Carrying a lower bound's operators from one molecule to another: the π electrons of the radical cation of carbonyl ylide

C₂H₄O⁺, the radical cation of carbonyl ylide (SMILES C=[O+][CH2-], with its heavy atoms numbered from the left). Bond lengths in Å: C1–O, O–C3 1.29. We keep 3 electrons in 3 localized ROHF/cc-pVDZ orbitals of the doublet, and freeze the other 20. Filled in the mean field: 1 = p(O). Half filled: 2 = p(C1) − p(C3). Empty: 3 = π*(C1–O–C3).

Let a_p and b_p remove an up and a down electron from orbital p, and E_pq = a_p†a_q + b_p†b_q. Then H = Σ h_pq E_pq + ½ Σ (pq|rs) (E_pq E_rs − δ_qr E_ps) is defined by these rounded integrals, with h_pq = h_qp and (pq|rs) = (qp|rs) = (rs|pq). Any others are set to zero. That can drop small repulsion integrals, apart from their mean field, which we add to h. With that and the rounding, this H is only a model of the active space. Energies are in millihartree.
h11 = −1882, h22 = −1239, h33 = −1227, h13 = 167
(11|11) = 626, (11|22) = 363, (11|33) = 462, (22|22) = 394, (22|33) = 396, (33|33) = 438
(12|12) = 50, (13|13) = 106, (23|23) = 147
(11|13) = −149, (22|13) = 23, (33|13) = −40
(12|23) = 80

E₀ is the lowest energy of this finite-basis H for 3 electrons with total spin 1/2. ⟨H⟩ is linear in the moments γ_pq = ⟨E_pq⟩ and Γ(pq|rs) = ⟨E_pq E_rs⟩ − δ_qr γ_ps, the spin-free one- and two-electron reduced density matrices (RDMs). As H is real, we can take the state to be real, with γ_pq = γ_qp and Γ(pq|rs) = Γ(rs|pq) = Γ(qp|sr). Minimizing ⟨H⟩ over all values of the moments that meet a chosen set of necessary conditions is a semidefinite program, and gives a lower bound (the variational 2-RDM method, or bootstrap).

Our operators are the excitations E_pq, the triplet excitations M_pq = √6 b_p†a_q, the singlet pairs S_pq = b_q a_p + b_p a_q, the triplet pairs T_pq = √6 a_q a_p, the hole pairs S† and T†, and c_p = √2 a_p and c†. The square roots only clear fractions. Averaging a state over all directions of its spin leaves γ and Γ unchanged, so we always do so, for trial states too. Then γ and Γ determine the averages of our operators' products. Normal ordering gives
⟨M_pq†M_rs⟩ = 3δ_pr γ_qs − Γ(qp|rs) − 2Γ(qs|rp)
⟨S_pq†S_rs⟩ = Γ(pr|qs) + Γ(ps|qr)
For holes, add 2δ_pq w_rs + 2δ_rs w_pq − δ_ps w_rq − δ_rq w_ps to each Γ(pq|rs), where w = δ − γ.

The N-representability conditions that we impose are:
- Sum rules, two for the number of electrons and one for the total spin: Σ γ_pp = 3, Σ_r Γ(pq|rr) = 2γ_pq and Σ Γ(pq|qp) = 0.
- Box bounds: 0 ≤ γ_pp ≤ 2, 0 ≤ Γ(pp|qq) ≤ 4, and any other γ is within ±1 and Γ within ±2.
- ⟨A†A⟩ ≥ 0 for each single operator A above.
- The square O†O has ⟨O†O⟩ ≥ 0 for every real combination O of the operators in a chosen basis, so that their moment matrix ⟨A†B⟩ is positive semidefinite. It has a block for each type of operator, and the constant 1 counts as type E. Complete blocks give the P (S, T), Q (S†, T†) and G (E, M) conditions.

This H is small enough to diagonalize, so we do that first. To make a trial state, we take the main kets of the exact lowest state, and optimize and round their amplitudes. This trial state, which we don't normalize, gives an upper bound. In its kets, pq creates the singlet pair a_p†b_q† + a_q†b_p†, pp creates a_p†b_p†, and a lone p creates a_p†.
ψ = 50|11 2⟩ − 6|12 3⟩ − 6|33 2⟩ + 2|23 1⟩
Its energy is U ≈ −3732.191, and its correlation energy, counted from its first ket, is 31. The orbitals hold 1.93, 1.00 and 0.07 electrons. By the gap we mean U minus the lower bound, and by a gain or loss a rise or fall of the lower bound. We also solve with complete blocks beforehand, and use that bound and E₀ to judge our progress and decide when to stop.

We start with these operators in the basis:
Complete blocks: E, M, T†
The bound is then −3752.23.

At each step we look for single operators or small groups that would rule out the current minimizer, and shortlist them, mainly by cheap estimates that use ψ. We try each candidate by solving again, and keep the one that raises the bound most per operator. Those that we show or work through are picked afterwards: the winner, and a sample that favours large gains and violations. Choices are made before rounding, and ties or very near ties are broken arbitrarily. Gains, losses and computed bounds follow from the rounded gaps, so a very small gain or loss shows as zero. Moments, matrix entries, weights and other diagnostics are each rounded from unrounded values, so they can disagree in the last digits, or show as zero when small. Numbers are computed in floating point unless they are called proved. Proved bounds are rounded outwards, and the windows between them come from the printed numbers, as do percentages. By the minimizer we mean the optimal moments, taken near their analytic centre if they aren't unique.

The dual solution is a certificate: it writes ⟨H⟩ as the bound plus nonnegative terms, such as weighted squares. A term's slack is its value in ψ, so the slacks add up to the gap and show where the bound, or ψ, falls short. In a tight certificate, an operator's square can therefore have a large weight only if the operator nearly annihilates ψ. A certificate's split into squares isn't unique, so squares that we quote in different places can come from different splits. If a square averages to −v at the minimizer, forcing it up to zero should raise the bound by about kv²/2, where k is its stiffness. A new operator often gains more than that, since it allows other squares too. One extra solve gives the stiffness of every square: 1/k = gᵀ(∇²Φ)⁻¹g, where g is the gradient of that average with respect to the independent moments, and Φ = −μ Σ log det is the interior-point solver's barrier, summed over the blocks and scalar inequalities, at the central path's point with μ = gap/200.

Step 1. The gap is 20.04. We try 9 candidates, and show 6.
Terms with most slack, taking at most one from each block: the square of E23 + 0.89 E12 + 0.42 E32 + 0.08 E21 with weight 154 has 8; the square of M13 + 0.26 M11 − 0.17 M31 − 0.07 M33 + … with weight 43 has 4.2.
(a) The minimizer has Γ(23|23) = −0.35 (0.00 in ψ; coefficient 147 in ⟨H⟩, counting every term with this moment), Γ(22|22) = 0 and Γ(33|33) = 0.10. For O = S22 + 0.9 S33,
⟨O†O⟩ = 2Γ(22|22) + 1.62Γ(33|33) + 3.6Γ(23|23) = 0.00 + 0.16 − 1.26 = −1.10, against 0.04 in ψ.
Adding S22 and S33 would give the enlarged matrix the lowest eigenvalue −0.60, whose eigenvector's square has stiffness 73, which suggests a gain of 13. They gain 11.36.
(b) The minimizer has Γ(13|13) = −0.33 (−0.23 in ψ; coefficient 106 in ⟨H⟩) and γ13 = 0.02 (0.07 in ψ; coefficient 334 in ⟨H⟩). For A = S11†, B = S13† and C = S33†,
⟨A†A⟩ = 4 − 4γ11 + 2Γ(11|11) = 0.04
⟨A†B⟩ = −2γ13 + 2Γ(11|13) = 0.04, ⟨B†B⟩ = 2 − γ11 − γ33 + Γ(11|33) + Γ(13|31) = 0.01
⟨A†C⟩ = 2Γ(13|13) = −0.65, ⟨B†C⟩ = −2γ13 + 2Γ(13|33) = −0.05, ⟨C†C⟩ = 4 − 4γ33 + 2Γ(33|33) = 3.57
So O = A − 0.3B + 0.2C has ⟨O†O⟩ = −0.094, against 0.032 in ψ.
Adding S11†, S13† and S33† would give eigenvalue −0.085 and stiffness 730, so we expect 2.6. They gain 3.87.
Gains from other candidates: S11, S22 and S33 → 12.41; S11† and S13† → 0.62; S11† and S22† → 0.09; S11†, S22† and S33† → 3.51.
We keep S22 and S33. Since S33 takes an electron from the nearly empty π*(C1–O–C3), it nearly annihilates ψ, and its square averages to only 0.055 there. The new certificate has S33 in the square of S22 + 0.4 S33, with weight 53, and its cross terms with S33 supply 84 of the coefficient 147 of Γ(23|23) in ⟨H⟩.

Step 2. The gap is 8.68. We try 9 candidates, and show 7.
Slack in each block or other part of the certificate, leaving out any that rounds to zero: single operators 3.7, E 2.7, M 1.8, S 0.5.
Terms with most slack: the square of S23 with weight 72 has 3.7; the square of E13 − 0.61 E11 − 0.36 E33 + 1.16 + … with weight 198 has 1.5; the square of M13 − 0.22 M33 + 0.16 M11 − 0.15 M22 + … with weight 53 has 1.2.
(a) The minimizer has Γ(23|32) = −0.048 (−0.015 in ψ; coefficient 147 in ⟨H⟩), Γ(22|33) = 0.048 (0.067 in ψ), Γ(13|22) = 0.035 (0.067 in ψ; coefficient 46 in ⟨H⟩), Γ(11|22) = 1.89, Γ(12|21) = −0.89 and Γ(12|23) = −0.28. For O = S23 + 0.2 S12,
⟨O†O⟩ = [Γ(22|33) + Γ(23|32)] + 0.04[Γ(11|22) + Γ(12|21)] + 0.4[Γ(12|23) + Γ(13|22)] = 0.000 + 0.040 − 0.098 = −0.058, against 0.0039 in ψ.
Adding S12 and S23 would give eigenvalue −0.058 and stiffness 2600, so we expect 4.4. They gain 4.40, though neither helps alone.
(b) The minimizer has Γ(13|13) = −0.301 (−0.23 in ψ; coefficient 106 in ⟨H⟩), Γ(11|11) = 1.867 (1.894 in ψ), Γ(12|12) = −0.027 (0.000 in ψ; coefficient 50 in ⟨H⟩), γ11 = 1.916, γ22 = 0.978, γ33 = 0.11, Γ(22|22) = 0.01, Γ(23|23) = −0.04 and Γ(33|33) = 0.09. For O = S11† + 0.4 S22† + 0.2 S33†,
⟨O†O⟩ = [4 − 4γ11 + 2Γ(11|11)] + 0.16[4 − 4γ22 + 2Γ(22|22)] + 0.04[4 − 4γ33 + 2Γ(33|33)] + 1.6Γ(12|12) + 0.8Γ(13|13) + 0.32Γ(23|23) = 0.070 + 0.017 + 0.150 − 0.043 − 0.241 − 0.013 = −0.060, against 0.024 in ψ.
Adding S11†, S22† and S33† would give eigenvalue −0.053 and stiffness 370, so we expect 0.52. They gain 0.71.
Gains from other candidates: S11 → 1.05; S13 → 0.40; S11† and S13† → 1.41; S11†, S13† and S33† → 3.18; S11† and S33† → 0.25.
We keep S12 and S23. To see why S23 and S12 go together, note that S23|12 3⟩ = S12|11 2⟩ and S23|23 1⟩ = −2 S12|11 2⟩. In ψ, |12 3⟩, |23 1⟩ and |11 2⟩ have amplitudes −6, 2 and 50, so they cancel in S23 + 0.2 S12. Its square averages to 0.0039 in ψ, against 0.052 for S23 alone. The new certificate has S12 in the square of S23 + 0.18 S12, with weight 109, and its cross terms with S12 supply 39 of the coefficient 160 of Γ(12|23) in ⟨H⟩.

Step 3. The gap is 4.28. We try 8 candidates.
Slack by part: E 1.30, M 1.95, S 1.03.
As a check, we then solve for each operator not yet in block S, with these gains: S11 → 1.69; S13 → 0.14.
The best of these is also the best of our candidates. We keep S11, which takes a singlet pair from p(O). Note that S33|33 2⟩ = S11|11 2⟩. These kets have amplitudes −6 and 50 in ψ, so they cancel in S33 + 0.12 S11. Its square averages to 0 in ψ, against 0.055 for S33 alone. The new certificate has S11 in the square of S22 + 0.36 S33 + 0.06 S11, with weight 74, and its cross terms with S11 supply 18 of the coefficient 50 of Γ(12|12) in ⟨H⟩.

With 5 operators added, the gap is 2.592. We stop here, and accept this gap against the 1.752 that complete blocks would leave. We try removing each operator in turn, and drop E22, M12, M21, M23, M32, T12†, T13† and T23†, which add little. The gap is then 2.592.

The sum-of-squares certificate for the conditions that we chose, rounded to rational numbers and verified in exact arithmetic, proves E₀ ≥ −3734.783. These are some of its main squares:
weight | operator | slack
204 | E13 − 0.48 E11 − 0.35 E33 + 0.86 + … | 0.25
125 | S23 + 0.2 S12 | 0.50
87 | E12 + 0.87 E23 + 0.27 E32 + 0.19 E21 | 0.59
63 | M13 − 0.3 M33 + 0.17 M11 − 0.13 M22 + … | 1.12
The sum E11 + E33 counts the electrons in p(O) and π*(C1–O–C3) together, and that number fluctuates much less than its parts: its variance is 0 in ψ, against 0.089 for E11 alone.

With the trial state, we have proved −3734.783 ≤ E₀ ≤ −3732.190, a window of 2.593, or 8.4% of ψ's correlation energy. Our earlier diagonalization gave E₀ ≈ −3732.207, so the lower bound is off by 2.576 and the upper by 0.017.

The next molecule: Si₄⁺, as a straight chain with spacing 2.25 Å. We keep 3 electrons in 3 localized ROHF/cc-pVDZ orbitals of the doublet, and freeze the other 52. Filled in the mean field: 1 = p(Si1) + p(Si2) + p(Si3) + p(Si4). Half filled: 2 = p(Si1) + p(Si2) − p(Si3) − p(Si4). Empty: 3 = π*(Si3–Si4). We choose molecules whose active orbitals, when localized, have the same pattern of σ and π bonds, if any. We number each one's orbitals to match the last as well as we can, by their integrals and mean-field density, and carry each operator over by those numbers. H now has these integrals:
h11 = −843, h22 = −774, h33 = −652, h13 = −35, h23 = 34
(11|11) = 229, (11|22) = 205, (11|33) = 212, (22|22) = 212, (22|33) = 204, (33|33) = 287
(12|12) = 76, (13|13) = 41, (23|23) = 47
(11|13) = 23, (11|23) = −23, (22|13) = −2, (22|23) = −2, (33|12) = −71, (33|13) = 16, (33|23) = 24
(12|13) = −12, (12|23) = −29, (13|23) = −32

As before, we first diagonalize H, solve with complete blocks, and make a trial state:
ψ = 100|11 2⟩ + 16|22 1⟩ − 14|33 2⟩ − 11|33 1⟩ + 7|11 3⟩ + 6|12 3⟩ − 6|23 1⟩ − 5|22 3⟩
Its energy is U ≈ −1912.161, and its correlation energy, counted from its first ket, is 15.2. The orbitals hold 1.90, 1.01 and 0.09 electrons.

With the same 19 operators, the bound is −1931.72 and the gap is 19.56. This is what removing some of them would lose, for the last H and for this one:
operator | loss before | loss now
E11 | 39.0 | 8.74
E23 | 147.1 | 102.6
E31 | 6.75 | 6.54
E33 | 3.04 | 141.3
M11 | 0.59 | 0.01
M22 | 2.38 | 0.24
M33 | 1.07 | 0.63
S12 | 5.19 | 7.02
S23 | 5.19 | 1.72
S33 | 24.75 | 9.60

Step 1. The gap is 19.56. We try 16 candidates, and show 9.
(a) The minimizer has Γ(12|12) = −0.29 (−0.01 in ψ; coefficient 76 in ⟨H⟩), γ22 = 1.18 (1.01 in ψ), Γ(11|11) = 1.51 (1.85 in ψ), γ11 = 1.74 and Γ(22|22) = 0.36. For O = S22† + 0.9 S11†,
⟨O†O⟩ = [4 − 4γ22 + 2Γ(22|22)] + 0.81[4 − 4γ11 + 2Γ(11|11)] + 3.6Γ(12|12) = 0.00 + 0.05 − 1.04 = −0.99, against 0.11 in ψ.
Adding S11† and S22† would give eigenvalue −0.54 and stiffness 21, so we expect 3.1. They gain 3.27.
(b) The minimizer has Γ(12|33) = 0.078 (0.03 in ψ; coefficient −142 in ⟨H⟩), Γ(13|32) = 0.012 (−0.006 in ψ; coefficient −64 in ⟨H⟩), Γ(11|33) = 0.026 (0.051 in ψ), Γ(13|31) = −0.01, Γ(22|33) = 0.06 and Γ(23|32) = 0.00. For O = S13 − 0.8 S23,
⟨O†O⟩ = [Γ(11|33) + Γ(13|31)] + 0.64[Γ(22|33) + Γ(23|32)] − 1.6[Γ(12|33) + Γ(13|32)] = 0.016 + 0.038 − 0.144 = −0.090, against 0.0065 in ψ.
Adding S13 would give eigenvalue −0.083 and stiffness 340, so we expect 1.2. It gains 2.47.
(c) The minimizer has γ22 = 1.18 (1.01 in ψ). For A = S22† and B = S23†,
⟨A†A⟩ = 4 − 4γ22 + 2Γ(22|22) = 0
⟨A†B⟩ = −2γ23 + 2Γ(22|23) = −0.16, ⟨B†B⟩ = 2 − γ22 − γ33 + Γ(22|33) + Γ(23|32) = 0.80
So O = A + 0.2B has ⟨O†O⟩ = −0.032, against 0.035 in ψ.
Adding S22† and S23† would give eigenvalue −0.030 and stiffness 180, so we expect 0.08. They gain 0.19.
Gains from other candidates: M12, M21 and M23 → 1.46; M21 → 0.29; M21 and M23 → 0.88; S12† and S22† → 0.36; S13† and S22† → 0.34; T13 and T23 → 0.11.
We keep S13. Since S13 takes an electron from the nearly empty π*(Si3–Si4), it nearly annihilates ψ, and its square averages to only 0.016 there. The new certificate has S13 in the square of S23 − 0.98 S13 − 0.44 S33 − 0.12 S11 + …, with weight 34, and its cross terms with S13 supply −66 of the coefficient −142 of Γ(12|33) in ⟨H⟩.

Step 2. The gap is 17.09. We try 18 candidates, and show 8.
Terms with most slack: the square of E12 + 0.55 E21 − 0.44 E33 − 0.35 E23 + … with weight 65 has 14.4.
(a) The minimizer has γ22 = 1.19 (1.01 in ψ). For A = S22† and B = S13†,
⟨A†A⟩ = 4 − 4γ22 + 2Γ(22|22) = 0
⟨A†B⟩ = 2Γ(12|32) = −0.062, ⟨B†B⟩ = 2 − γ11 − γ33 + Γ(11|33) + Γ(13|31) = 0.20
So O = A + 0.3B has ⟨O†O⟩ = −0.019, against 0.046 in ψ.
Adding S13† and S22† would give eigenvalue −0.017 and stiffness 470, so we expect 0.07. They gain 0.15.
(b) The minimizer has γ33 = 0.057 (0.085 in ψ). For A = M33, B = M13, C = M22 and D = M32,
⟨A†A⟩ = 3γ33 − 3Γ(33|33) = 0.0210
⟨A†B⟩ = −3Γ(13|33) = −0.0316, ⟨B†B⟩ = 3γ33 − 2Γ(11|33) − Γ(13|31) = 0.131
⟨A†C⟩ = −Γ(22|33) − 2Γ(23|32) = −0.074, ⟨B†C⟩ = −2Γ(12|23) − Γ(13|22) = −0.271, ⟨C†C⟩ = 3γ22 − 3Γ(22|22) = 2.43
⟨A†D⟩ = 3γ23 − 3Γ(23|33) = −0.062, ⟨B†D⟩ = −3Γ(13|23) = −0.37, ⟨C†D⟩ = −3Γ(22|23) = 0.28, ⟨D†D⟩ = 3γ22 − 2Γ(22|33) − Γ(23|32) = 3.48
So O = A + 0.6B + 0.1C + 0.07D has ⟨O†O⟩ = −0.012, against 0.10 in ψ.
Adding M32 would give eigenvalue −0.016 and stiffness 790, so we expect 0.10. It gains 0.22.
(c) The minimizer has Γ(12|12) = −0.35 (−0.01 in ψ; coefficient 76 in ⟨H⟩), γ22 = 1.19 (1.01 in ψ), Γ(11|11) = 1.52 (1.85 in ψ), γ11 = 1.75 and Γ(22|22) = 0.38. For O = S11† + S22†,
⟨O†O⟩ = [4 − 4γ11 + 2Γ(11|11)] + [4 − 4γ22 + 2Γ(22|22)] + 4Γ(12|12) = 0.04 + 0.00 − 1.40 = −1.36, against 0.12 in ψ.
Adding S11† and S22† would give eigenvalue −0.69 and stiffness 41, so we expect 10. They gain 9.00.
Gains from other candidates: M12, M21 and M23 → 0.73; M12 and M32 → 0.32; M21 and M23 → 0.41; M21 and M32 → 0.74; S22† and S23† → 0.25.
We keep S11† and S22†.

Step 3. The gap is 8.09. We try 12 candidates, and show 8.
Terms with most slack: the square of E12 − 0.61 E33 − 0.47 E23 − 0.34 E13 + … with weight 44 has 2.4; the square of S12† with weight 24 has 1.4; the square of M33 + 0.74 M13 + 0.16 M22 − 0.1 M31 + … with weight 17 has 1.4.
add | lowest eigenvector of the enlarged matrix | eigenvalue −v | eigenvector's square in ψ | k | kv²/2 | gain
M21 | 0.7 M13 + 0.6 M33 + 0.1 M22 + 0.09 M21 + … | −0.014 | 0.043 | 920 | 0.09 | 0.20
M21, M23 | 0.7 M13 + 0.5 M33 + 0.5 M23 + 0.1 M21 + … | −0.035 | 0.040 | 480 | 0.29 | 0.51
M23 | 0.8 M33 + 0.6 M13 + 0.3 M23 + 0.09 M22 + … | −0.0056 | 0.044 | 730 | 0.01 | 0.04
S12† | 0.7 S12† + 0.6 S22† + 0.4 S11† | −0.13 | 0.008 | 360 | 3.0 | 3.44
S13† | 0.8 S22† + 0.6 S11† + 0.2 S13† | −0.0070 | 0.049 | 1100 | 0.03 | 0.07
S23† | 0.9 S22† + 0.3 S11† + 0.2 S23† | −0.014 | 0.044 | 360 | 0.04 | 0.10
S33† | 0.7 S11† + 0.7 S22† + 0.1 S33† | −0.068 | 0.014 | 880 | 2.0 | 1.41
T13, T23 | 0.7 T23 − 0.7 T13 | −0.074 | 0.041 | 200 | 0.55 | 0.53
We keep S12†.

Step 4. The gap is 4.65. We try 8 candidates, and show 5.
(a) The minimizer has γ22 = 1.098 (1.01 in ψ), Γ(12|21) = −0.997 (−0.93 in ψ; coefficient 76 in ⟨H⟩), γ11 = 1.822, γ33 = 0.08, Γ(11|22) = 1.919, Γ(13|23) = 0.139 and Γ(33|33) = 0.08. For O = S12† − 0.1 S33†,
⟨O†O⟩ = [2 − γ11 − γ22 + Γ(11|22) + Γ(12|21)] + 0.01[4 − 4γ33 + 2Γ(33|33)] − 0.4Γ(13|23) = 0.0020 + 0.0384 − 0.0556 = −0.0152, against 0.048 in ψ.
Adding S33† would give eigenvalue −0.063 and stiffness 450, so we expect 0.89. It gains 0.64.
(b) The minimizer has Γ(33|33) = 0.078 (0.058 in ψ) and γ23 = −0.05 (0.05 in ψ; coefficient 68 in ⟨H⟩). For A = M33, B = M23, C = M32 and D = M21,
⟨A†A⟩ = 3γ33 − 3Γ(33|33) = 0.007
⟨A†B⟩ = −3Γ(23|33) = −0.036, ⟨B†B⟩ = 3γ33 − 2Γ(22|33) − Γ(23|32) = 0.11
⟨A†C⟩ = 3γ23 − 3Γ(23|33) = −0.20, ⟨B†C⟩ = −3Γ(23|23) = 0.16, ⟨C†C⟩ = 3γ22 − 2Γ(22|33) − Γ(23|32) = 3.16
⟨A†D⟩ = −Γ(12|33) − 2Γ(13|32) = 0.00, ⟨B†D⟩ = 3γ13 − Γ(12|23) − 2Γ(13|22) = −0.26, ⟨C†D⟩ = −3Γ(12|32) = 0.00, ⟨D†D⟩ = 3γ11 − 2Γ(11|22) − Γ(12|21) = 2.63
So O = A + 0.3B + 0.05C + 0.03D has ⟨O†O⟩ = −0.014, against 0.092 in ψ.
Adding M21, M23 and M32 would give eigenvalue −0.057 and stiffness 650, so we expect 1.1. They gain 1.33, and separately they gain 0.04, 0.16 and 0.27.
(c) The minimizer has γ22 = 1.10 (1.01 in ψ) and Γ(12|21) = −1.00 (−0.93 in ψ; coefficient 76 in ⟨H⟩). For A = S12† and B = S23†,
⟨A†A⟩ = 2 − γ11 − γ22 + Γ(11|22) + Γ(12|21) = 0.001
⟨A†B⟩ = −γ13 + Γ(12|23) + Γ(13|22) = 0.23, ⟨B†B⟩ = 2 − γ22 − γ33 + Γ(22|33) + Γ(23|32) = 0.89
So O = A − 0.2B has ⟨O†O⟩ = −0.055, against 0.024 in ψ.
Adding S23† would give eigenvalue −0.074 and stiffness 890, so we expect 2.4. It gains 2.12.
Gains from other candidates: M21 → 0.04; M32 → 0.27.
We keep S23†. Note that S12†|12 3⟩ = 2 S23†|11 2⟩ and S12†|23 1⟩ = −S23†|11 2⟩. In ψ, |12 3⟩, |23 1⟩ and |11 2⟩ have amplitudes 6, −6 and 100, so they cancel in S12† − 0.18 S23†. Its square averages to 0.024 in ψ, against 0.059 for S12† alone. The new certificate has S23† in the square of S12† + 0.5 S11† + 0.44 S22† − 0.19 S23†, with weight 54, and its cross terms with S23† supply −21 of the coefficient −58 of Γ(12|23) in ⟨H⟩.

With 5 operators added, the gap is 2.525. We stop here, and accept this gap against the 1.265 that complete blocks would leave. We try removing each operator in turn, and drop M11, which adds little. The gap is then 2.551.

The sum-of-squares certificate for the conditions that we chose, rounded to rational numbers and verified in exact arithmetic, proves E₀ ≥ −1914.712. These are some of its main squares:
weight | operator | slack
58 | S12† + 0.59 S22† + 0.49 S11† − 0.17 S23† | 0.06
49 | E13 − 0.45 E23 + 0.2 E31 − 0.2 E12 + … | 0.33
47 | S23 + 0.44 S33 − 0.23 S12 + 0.19 S22 + … | 0.20
29 | S33 − 0.23 S12 + 0.21 S13 + 0.16 S22 + … | 0.16
Note that E13|33 2⟩ = E31|11 2⟩. These kets have amplitudes −14 and 100 in ψ, so they cancel in E13 + 0.14 E31. Its square averages to 0.014 in ψ, against 0.050 for E13 alone.

With the trial state, we have proved −1914.712 ≤ E₀ ≤ −1912.160, a window of 2.552, or 17% of ψ's correlation energy. Our earlier diagonalization gave E₀ ≈ −1912.181, so the lower bound is off by 2.531 and the upper by 0.021.

Here is a summary, with the gap that each H has if we give it the final basis, or complete blocks:
molecule | gap at first | added | dropped | kept | gap then | with the final basis | with complete blocks
1 | 20.04 | 5 | 8 | 19 | 2.592 | 2.353 | 1.752
2 | 19.56 | 5 | 1 | 23 | 2.551 | 2.551 | 1.265